Weighted clusters for a compass–Heisenberg-type model on the hexagonal pyrochlore lattice, K = (1, 1), J = 0.2

Spins 1/2 with Pauli matrices σ = (X, Y, Z) sit on the infinite hexagonal pyrochlore lattice (corner-sharing tetrahedra on the sites of hexagonal diamond). Its 3D cell has eight sites (A1 to A6, B1, B2), and A2(1,0,0) is A2 shifted by (1,0,0) cells. Each cell's 24 bonds form two symmetry classes:
class 1, K₁ = 1: x-bonds A1–A2, A1–A2(1,0,0), A1–A3, A1–A3(1,1,0), A2–A3, A2–A3(0,1,0), A4–A5, A4–A5(−1,0,0), A4–A6, A4–A6(0,1,0), A5–A6, A5–A6(1,1,0) (making sheets)
class 2, K₂ = 1: y-bonds A1–B2(1,0,1), A2–B2(0,0,1), A3–B2(0,−1,1), A4–B1, A5–B1, A6–B1; z-bonds A1–B1, A2–B1, A3–B1, A4–B2, A5–B2(1,0,0), A6–B2(0,−1,0) (making a connected net)
H = Σ K σᵞᵢσᵞⱼ + J Σ σᵢ·σⱼ counts each bond once, with J = 0.2. Here γ is the bond's own axis. Bound the ground-state energy per site, e.

Bounds are rounded outwards (lower ones down, upper ones up). Gaps and percentages come from the printed numbers.

Let k₁, k₂ be the means of ⟨σᵞσᵞ⟩ over each class and c₁, c₂ those of ⟨σ·σ⟩ over each class. Then e = 1.5 k₁ + 1.5 k₂ + 0.3 c₁ + 0.3 c₂. A symmetry that permutes the bonds' axes permutes X, Y and Z with them, by a rotation that includes time reversal if the permutation is odd. One bond is diagonal in Bell states, with levels −1.6, −0.8, 1.2, 1.2. Term by term, e ≥ −3 × 1.6 = −4.8000.

Any state bounds e from above. These repeat a unit along the given cell vectors, perhaps with commuting or disjoint gates on top, so that interval arithmetic can evaluate them on the infinite lattice.
optimized unit | repeated by | e ≤
16 unentangled spins | (1,2,0) (1,0,0) (0,0,1) | −1.0541
16 spins with 48 commuting gates exp(−iθSᶻSᶻ), one a bond, in local axes | (1,2,0) (1,0,0) (0,0,1) | −1.2373
one 16-site and one 8-site cluster | (1,2,0) (1,1,−1) (1,−1,0) | −1.2226
one 16-site cluster joined by four 4-site gates | (1,2,0) (1,0,0) (0,0,1) | −1.2713

For Anderson's cluster bound, spread one cell's total couplings, 12 for k₁, 12 for k₂, 2.4 for c₁ and 2.4 for c₂, over the matching terms in a cluster, to make an operator W. Averaged over its symmetry copies, ⟨W⟩ = 8e in the ground state, so e ≥ λ/8 for its lowest eigenvalue λ. The weights can be tuned, and other terms added with weights that cancel over equivalent places, since neither changes that average. These are six of 50 clusters tried with tuned weights, each the best trade-off of bound and simplicity in its size range, except V, picked as a weaker contrast:
I, B1 with four of its six neighbours: B1, A2, A1, A3, A4
II, B1 with its six neighbours: B1, A1, A2, A3, A4, A5, A6
III, B1 with its six neighbours and one further site: B1, A2, A1, A3, A4, A5, A6, B2
IV, a tetrahedron with six of its twelve neighbours: A1, A2, A3, B1, A4, A5, A6, B2(0,0,1), B2(1,0,1), B2(0,−1,1)
V, a tetrahedron with three of its twelve neighbours and four further sites: A1, A2, A3, B1, B2(0,0,1), B2(1,0,1), B2(0,−1,1), A4(0,0,1), A5(0,0,1), A6(0,0,1), B1(0,0,1)
VI, A1 with its six neighbours and six further sites: A1, B1, B2(1,0,1), A5, A5(0,0,1), A2, A3, A2(1,0,0), A3(1,1,0), A4, A6, A4(1,0,1), A6(1,1,1)

The table has certified lower bounds on e, with the number of free weights in brackets. The gap is from a row's best bound to the best trial state's energy, relative to that energy's magnitude, 1.2713.
cluster | sites | bonds by class | equal weights | tuned weights | added pair terms | added four-site terms | gap | seconds
I | 5 | 3+4 | −1.6213 | −1.5897 (6) | −1.5872 (14) | −1.5872 (20) | 25% | 0.1
II | 7 | 6+6 | −1.4319 | none free | none free | none free | 13% | 0.1
III | 8 | 6+7 | −1.6054 | −1.4314 (14) | −1.4312 (40) | not run | 13% | 0.7
IV | 10 | 6+9 | −1.7492 | −1.4308 (6) | −1.4281 (16) | not run | 12% | 2
V | 11 | 6+12 | −1.6703 | −1.5745 (2) | −1.5688 (5) | not run | 23% | 2
VI | 13 | 12+12 | −1.4262 | −1.4097 (12) | −1.4071 (36) | not run | 11% | 41
On VI, tuned weights close 11% of the gap from −1.4262 and added pair terms 1.7%. The 10 sites of IV beat the 11 of V by 0.1407.

Number the sites of VI from 1 to 13. Each row's terms share its weight evenly.
for | terms | equal weight | mean in a ground state of that W | tuned weight
k₁ | 1–6, 1–7, 1–8, 1–9 | 4 | 0.000 | 5.365
k₁ | 4–10, 4–11, 5–12, 5–13 | 4 | −0.272 | 2.809
k₁ | 6–7, 8–9 | 2 | −1.000 | 2.421
k₁ | 10–11, 12–13 | 2 | −0.272 | 1.405
k₂ | 1–2, 1–3 | 2 | −0.383 | 3.403
k₂ | 2–4, 3–5 | 2 | −0.812 | 1.724
k₂ | 2–6, 2–7, 3–8, 3–9 | 4 | 0.000 | 3.425
k₂ | 2–10, 2–11, 3–12, 3–13 | 4 | −0.812 | 3.448
c₁ | 1–6, 1–7, 1–8, 1–9 | 0.8 | 0.000 | 0.963
c₁ | 4–10, 4–11, 5–12, 5–13 | 0.8 | 1.000 | 0.726
c₁ | 6–7, 8–9 | 0.4 | −3.000 | 0.348
c₁ | 10–11, 12–13 | 0.4 | 1.000 | 0.363
c₂ | 1–2, 1–3 | 0.4 | −1.149 | 0.447
c₂ | 2–4, 3–5 | 0.4 | −1.399 | 0.355
c₂ | 2–6, 2–7, 3–8, 3–9 | 0.8 | 0.000 | 0.889
c₂ | 2–10, 2–11, 3–12, 3–13 | 0.8 | −1.399 | 0.709
Equal weights let k₁ be −1.000 on 6–7 but 0.000 on the equivalent 1–6. Tuning gives these two terms the weights 1.2 and 1.3, and both means become −0.296 in a mixture of the tuned W's lowest states. With these rounded weights, interval Cholesky factorization proves W ≥ −11.2786, so e ≥ −1.4099. The table's −1.4097 comes from a separate certificate, with the weights tuned to seven decimals.

That optimum still tells apart operators that the lattice makes equivalent. Added terms equalize the set below, the best of up to four tried, using three of the 24 further free weights.
added terms | mean beforehand | weight
Y₁Y₈, Y₁Y₉, Z₁Z₆, Z₁Z₇ | 0.317 | −0.793
Y₄Y₁₁, Y₄Y₁₀, Z₅Z₁₃, Z₅Z₁₂ | 0.337 | 0.857
Y₈Y₉, Z₆Z₇ | 0.313 | −0.492
Y₁₀Y₁₁, Z₁₂Z₁₃ | 0.337 | 0.428
The 16 earlier weights are now 5.999, 2.242, 2.638, 1.121, 3.454, 1.856, 2.977, 3.713, 1.355, 0.303, 0.59, 0.152, 0.479, 0.314, 0.98, 0.627. With this rounding, W ≥ −11.2638, so e ≥ −1.4080, a gain of 0.0019. The table's −1.4071 comes from a separate certificate, with all 36 free weights tuned to seven decimals.

The best lower bound is the table's entry for VI with added pair terms, whose certificate isn't printed. So −1.4071 ≤ e ≤ −1.2713, which is 0.2172 to 0.3530 below the unentangled state's −1.0541.
uncertified mean | optimum of cluster VI | best trial state | difference × coefficient in e
k₁ | −0.2973 | −0.2747 | 0.0339
k₂ | −0.4798 | −0.4093 | 0.1058
c₁ | 0.1128 | −0.0613 | −0.0522
c₂ | −0.9173 | −0.7562 | 0.0483
The last column adds up to 0.1358, which is cluster VI's gap.

Retuning cluster IV, without added terms, at other values of J gives these bounds, beside its uncertified means:
J | e ≥ | k₁ | k₂ | c₁ | c₂
−0.4 | −1.9229 | −0.30 | −0.54 | 0.97 | 0.14
−0.2 | −1.6052 | −0.30 | −0.57 | 0.96 | 0.04
0 | −1.3333 | −0.28 | −0.60 | 1.00 | −0.61
0.4 | −1.8443 | −0.33 | −0.23 | −1.00 | −0.66
0.6 | −2.3422 | −0.33 | −0.23 | −1.00 | −0.66
1 | −3.3398 | −0.33 | −0.23 | −1.00 | −0.66
Used as a trial state at another J, the original ground state has energy e + (1.5 c₁ + 1.5 c₂)(J − 0.2), which can't be below that row's bound. Since e ≤ −1.2713, J = 1 gives 1.5 c₁ + 1.5 c₂ ≥ (−3.3398 + 1.2713)/0.8 ≥ −2.586 and J = 0 gives 1.5 c₁ + 1.5 c₂ ≤ (−1.3333 + 1.2713)/(−0.2) ≤ 0.310.